The magnetization curve of the spin-(½, 2) Heisenberg comb

Each cell n ∈ ℤ has spins aₙ and bₙ of lengths ½ and 2 (ħ = 1), and

H = H₀ − h Sᶻ_total, with H₀ = Σₙ [aₙ·aₙ₊₁ + 1.5 aₙ·bₙ].

Bound M, the ground state's Sᶻ per cell, for h ≥ 0.

Bounds on energies, M and h are rounded outwards (lower ones down, upper ones up). Widths come from the printed bounds.

Let e(h) be the ground-state energy per cell. At h = 2, the translates of

K = 0.5 a₁·a₂ + 0.5 a₂·a₃ + 0.25 a₁·b₁ + 1.25 a₂·b₂ − 0.5 aᶻ₁ − 1.75 aᶻ₂ + 0.25 aᶻ₃ − 0.5 bᶻ₁ − 1.5 bᶻ₂

add up to H. The lowest sectors of K begin at −4.761 for total Sᶻ = 3/2 (28 states), −5.233 for 5/2 (20), −5.243 for 7/2 (12) and −5.147 for 9/2 (5). So e(2) ≥ −5.243.

Below, L ≤ e comes in the same way from clusters of up to seven spins, with optimized weights. These are separate certificates, which are not printed, and L(2) = −5.2064 improves on the bound from K. A matrix-product state with ⟨H₀⟩ ≤ ε and magnetization m (both rounded safely) gives e ≤ U = ε − hm, rounded up. Reversing all spins shows that M ≥ 0 for h > 0. A ground state at h is a trial state at h′, so (h′ − h)M ≤ U(h) − L(h′), and the best h′ on each side gives the last column. A cluster certificate proves M = 2.5 for h > 5.477.

h | ε | m | U | L | proved M
0 | −2.4003 | 0 | −2.4003 | −2.414 | within ±1.12
0.5 | −2.2026 | 1.5 | −2.9526 | −2.9589 | 1.07 to 1.51
1 | −2.2026 | 1.5 | −3.7026 | −3.7053 | 1.487 to 1.504
1.5 | −2.2026 | 1.5 | −4.4526 | −4.4546 | 1.494 to 1.508
2 | −2.2026 | 1.5 | −5.2026 | −5.2064 | 1.497 to 1.523
2.5 | −2.2026 | 1.5 | −5.9526 | −5.964 | 1.49 to 1.77
3 | −1.3622 | 1.8125 | −6.7997 | −6.835 | 1.67 to 1.98
3.5 | −0.9643 | 1.9356 | −7.7389 | −7.788 | 1.80 to 2.06
4 | −0.6393 | 2.0225 | −8.7293 | −8.778 | 1.89 to 2.13
4.5 | −0.2723 | 2.1088 | −9.7619 | −9.793 | 1.97 to 2.23
5 | 0.2489 | 2.2181 | −10.8416 | −10.872 | 2.09 to 2.32
5.5 | 1.75 | 2.5 | −12 | −12 | 2.5

The trial energy −2.2026 − 1.5h exceeds L(0.5) by at most 0.0063 and L(2.5) by at most 0.0114, so 1.5 − 0.0063/(h − 0.5) ≤ M ≤ 1.5 + 0.0114/(2.5 − h) in between. For 1 ≤ h ≤ 2, this keeps M within 1.487 to 1.523, where 3/2 is 3/5 of saturation. The trial state at h = 0.5 has, averaged over n, ⟨aᶻₙ⟩ = −0.239, ⟨bᶻₙ⟩ = 1.739, ⟨aₙ·aₙ₊₁⟩ = −0.002 and ⟨aₙ·bₙ⟩ = −1.467.

At h = 1.5, the rows 1 and 2 give (−3.7053 + 4.4526)/0.5 ≤ M ≤ (−4.4526 + 5.2064)/0.5. That interval depends on the cluster (a run of sites in the order a₁, b₁, a₂, …) as follows. The row a₁…a₃ beats the −5.243 of K on the same cluster, because K has simple weights in place of the optimal ones.

best of up to three clusters of each length, by the sum of both L | L(1) | L(2) | M(1.5) | width, as a part of saturation | time
a₁b₁a₂ | −3.743 | −5.253 | 1.41 to 1.61 | 8.0% | 0.05 s
a₁…b₂ | −3.735 | −5.235 | 1.43 to 1.57 | 5.6% | 0.06 s
a₁…a₃ | −3.7097 | −5.2123 | 1.485 to 1.520 | 1.4% | 0.2 s
a₁…b₃ | −3.7084 | −5.209 | 1.488 to 1.513 | 1.0% | 0.6 s
first table (up to 7 spins) | −3.7053 | −5.2064 | 1.494 to 1.508 | 0.56% | 1 s

The rounded table can't prove an exactly flat plateau, but it limits how wide one can be. A state of magnetization M has ⟨H₀⟩ ≥ L + hM for every row of the first table. To be a ground state it must lie at or below every trial energy, which is possible only between the fields listed here for chosen values of M.

M | ⟨H₀⟩ ≥ | lowest h | highest h
1/2 | −2.414 | 0 | (−2.2026 + 2.414)/(1.5 − 0.5) ≤ 0.22
3/2 | −2.2046 | (−2.2046 + 2.4003)/1.5 ≥ 0.13 | (−1.3622 + 2.2046)/(1.8125 − 1.5) ≤ 2.70